Projected repulsion in Se²⁶⁺

In atomic units and in the continuum, eight electrons around a fixed charge 34 have H = Σ (pᵢ²/2 − 34/rᵢ) + Σ 1/rᵢⱼ, with 28 pairs. Bound the lowest energy E with 4 spins up and 4 down.

Final and intermediate bounds are rounded outwards (lower ones down, upper ones up). Gaps come from the printed bounds.

1. Bare shells. Without repulsion, E ≥ −578·(2 + 6/4) = −2023, and the next bare level is 1445/18 higher.

2. One projection. By convexity and Σ rᵢⱼ² ≤ 8Σ rᵢ², the repulsion V is at least 28^(3/2)/√(8Σ rᵢ²). For nuclear charge Z, Z²⟨r²⟩ is 3, 42 and 30 in 1s, 2s and 2p, so the bare ground states have Z²⟨Σ rᵢ²⟩ ≤ 2·3 + 2·42 + 4·30 = 210. By Cauchy–Schwarz, V is at least their projector times a credit of 1/max⟨1/V⟩ (Bazley), which lifts them and leaves the next level in place. The credit is at least 34·28^(3/2)/√(8·210) ≥ 122.9, so E ≥ −2023 + min(122.9, 1445/18) = −34969/18 ≥ −1942.8.

3. Projections pair by pair. By Cauchy–Schwarz, 1/r₁₂ is at least the inverse of r₁₂'s matrix on the pair states with n ≤ 2, and zero on the rest. In each block of spin, angular momentum and parity, the elements of Zr₁₂ between the configurations named are at most, in magnitude,
¹S (1s², 1s2s, 2s², 2p²): [2.19, 0.64, 0.05, 0.24; 0.64, 6.18, 0.28, 0.84; 0.05, 0.28, 8.47, 1.89; 0.24, 0.84, 1.89, 6.84]
¹Pᵒ (1s2p, 2s2p): [5.11, 0.12; 0.12, 6.73]
¹Dᵉ (2p²): [7.07]
³S (1s2s): [6.27]
³Pᵉ (2p²): [7.22]
³Pᵒ (1s2p, 2s2p): [5.39, 0.57; 0.57, 8.91]
Each matrix is below the diagonal of its row sums, whose largest values are 3.12 for 1s², 7.94 for 1s2s, 5.96 for 1s2p, 10.69 for 2s², 9.48 for 2s2p and 9.81 for 2p². Inverting, each such pair repels by at least Z over that number.

4. Occupation numbers. The pairs repel by at least 10.89 (1s²), 4.282 (1s2s), 5.704 (1s2p), 3.180 (2s²), 3.586 (2s2p) and 3.465 (2p²). Any electron outside n ≤ 2 has at least −578/9 and is given no repulsion. So H is at least a function of the 1s, 2s and 2p occupations, and E is at least its minimum over those that the spins allow. The four lowest of the 59 choices are
1s² 2s² 2p⁴: −2·578 − 6·(289/2) + 10.89 + 4·4.282 + 8·5.704 + 3.180 + 8·3.586 + 6·3.465 ≥ −1896.7
1s² 2s¹ 2p⁵: −2·578 − 6·(289/2) + 10.89 + 2·4.282 + 10·5.704 + 5·3.586 + 10·3.465 ≥ −1894.0
1s² 2p⁶: −2·578 − 6·(289/2) + 10.89 + 12·5.704 + 15·3.465 ≥ −1891.7
1s² 2s² 2p³ with 1 at n ≥ 3: −2·578 − 5·(289/2) − 578/9 + 10.89 + 4·4.282 + 6·5.704 + 3.180 + 6·3.586 + 3·3.465 ≥ −1845.4
So E ≥ −1896.7.

5. A determinant's repulsion. Fill 1s 2s 2p₁ 2p₀ with spin up and 1s 2s 2p₁ 2p₀ with spin down, all hydrogenic with charge ζ. In Slater integrals, ⟨V⟩ is
F⁰(1s,1s) + 8F⁰(1s,2p) + 4F⁰(1s,2s) + 6F⁰(2p,2p) + 8F⁰(2p,2s) + F⁰(2s,2s) − 0.36F²(2p,2p) − 2G⁰(1s,2s) − (4/3)G¹(1s,2p) − (4/3)G¹(2p,2s),
or ζ times 5/8 + 8·(59/243) + 4·(17/81) + 6·(93/512) + 8·(83/512) + 77/512 − 0.36·(45/512) − 2·(16/729) − (4/3)(112/2187) − (4/3)(45/512) ≤ 5.68300.

6. The upper bound. ⟨H⟩ ≤ (7/4)ζ² − 113.317ζ, and ζ ≈ 32.38 gives E ≤ −113.317²/7 ≤ −1834.3.

Result: −1896.7 ≤ E ≤ −1834.3. Relative to the trial energy's rise above step 1, 188.7, the gaps are 57.5% (one projection) and 33.1% (pair projections).

Second case. Projected repulsion in Tc³⁵⁺. Eight electrons around a fixed charge 43 have H = Σ (pᵢ²/2 − 43/rᵢ) + Σ 1/rᵢⱼ, with 28 pairs.

1. Bare shells. Without repulsion, E ≥ −(1849/2)·(2 + 6/4) = −12943/4 ≥ −3235.8, and the next bare level is 9245/72 higher.

2. One projection. The credit is at least 43·28^(3/2)/√(8·210) ≥ 155.4, so E ≥ −12943/4 + min(155.4, 9245/72) = −223729/72 ≥ −3107.4.

3. Projections pair by pair. As in the last case.

4. Occupation numbers. The pairs repel by at least 13.78 (1s²), 5.415 (1s2s), 7.214 (1s2p), 4.022 (2s²), 4.535 (2s2p) and 4.383 (2p²). Any electron outside n ≤ 2 has at least −1849/18 and is given no repulsion. The four lowest of the 59 choices are
1s² 2s² 2p⁴: −2·(1849/2) − 6·(1849/8) + 13.78 + 4·5.415 + 8·7.214 + 4.022 + 8·4.535 + 6·4.383 ≥ −3076.0
1s² 2s¹ 2p⁵: −2·(1849/2) − 6·(1849/8) + 13.78 + 2·5.415 + 10·7.214 + 5·4.535 + 10·4.383 ≥ −3072.5
1s² 2p⁶: −2·(1849/2) − 6·(1849/8) + 13.78 + 12·7.214 + 15·4.383 ≥ −3069.7
1s² 2s² 2p³ with 1 at n ≥ 3: −2·(1849/2) − 5·(1849/8) − 1849/18 + 13.78 + 4·5.415 + 6·7.214 + 4.022 + 6·4.535 + 3·4.383 ≥ −2984.3
So E ≥ −3076.0.

5. A determinant's repulsion. As in the last case.

6. The upper bound. ⟨H⟩ ≤ (7/4)ζ² − 144.817ζ, and ζ ≈ 41.38 gives E ≤ −144.817²/7 ≤ −2995.9.

Result: −3076.0 ≤ E ≤ −2995.9. Relative to the trial energy's rise above step 1, 239.9, the gaps are 46.5% (one projection) and 33.4% (pair projections).

Third case. Projected repulsion in Sb⁴³⁺. Eight electrons around a fixed charge 51 have H = Σ (pᵢ²/2 − 51/rᵢ) + Σ 1/rᵢⱼ, with 28 pairs.

1. Bare shells. Without repulsion, E ≥ −(2601/2)·(2 + 6/4) = −18207/4 ≥ −4551.8, and the next bare level is 1445/8 higher.

2. One projection. The credit is at least 51·28^(3/2)/√(8·210) ≥ 184.3, so E ≥ −18207/4 + min(184.3, 1445/8) = −34969/8 ≥ −4371.2.

3. Projections pair by pair. As in the last case.

4. Occupation numbers. The pairs repel by at least 16.34 (1s²), 6.423 (1s2s), 8.557 (1s2p), 4.770 (2s²), 5.379 (2s2p) and 5.198 (2p²). Any electron outside n ≤ 2 has at least −289/2 and is given no repulsion. The four lowest of the 59 choices are
1s² 2s² 2p⁴: −2·(2601/2) − 6·(2601/8) + 16.34 + 4·6.423 + 8·8.557 + 4.770 + 8·5.379 + 6·5.198 ≥ −4362.3
1s² 2s¹ 2p⁵: −2·(2601/2) − 6·(2601/8) + 16.34 + 2·6.423 + 10·8.557 + 5·5.379 + 10·5.198 ≥ −4358.2
1s² 2p⁶: −2·(2601/2) − 6·(2601/8) + 16.34 + 12·8.557 + 15·5.198 ≥ −4354.8
1s² 2s² 2p³ with 1 at n ≥ 3: −2·(2601/2) − 5·(2601/8) − 289/2 + 16.34 + 4·6.423 + 6·8.557 + 4.770 + 6·5.379 + 3·5.198 ≥ −4225.2
So E ≥ −4362.3.

5. A determinant's repulsion. As in the last case.

6. The upper bound. ⟨H⟩ ≤ (7/4)ζ² − 172.817ζ, and ζ ≈ 49.38 gives E ≤ −172.817²/7 ≤ −4266.5.

Result: −4362.3 ≤ E ≤ −4266.5. Relative to the trial energy's rise above step 1, 285.3, the gaps are 36.7% (one projection) and 33.6% (pair projections).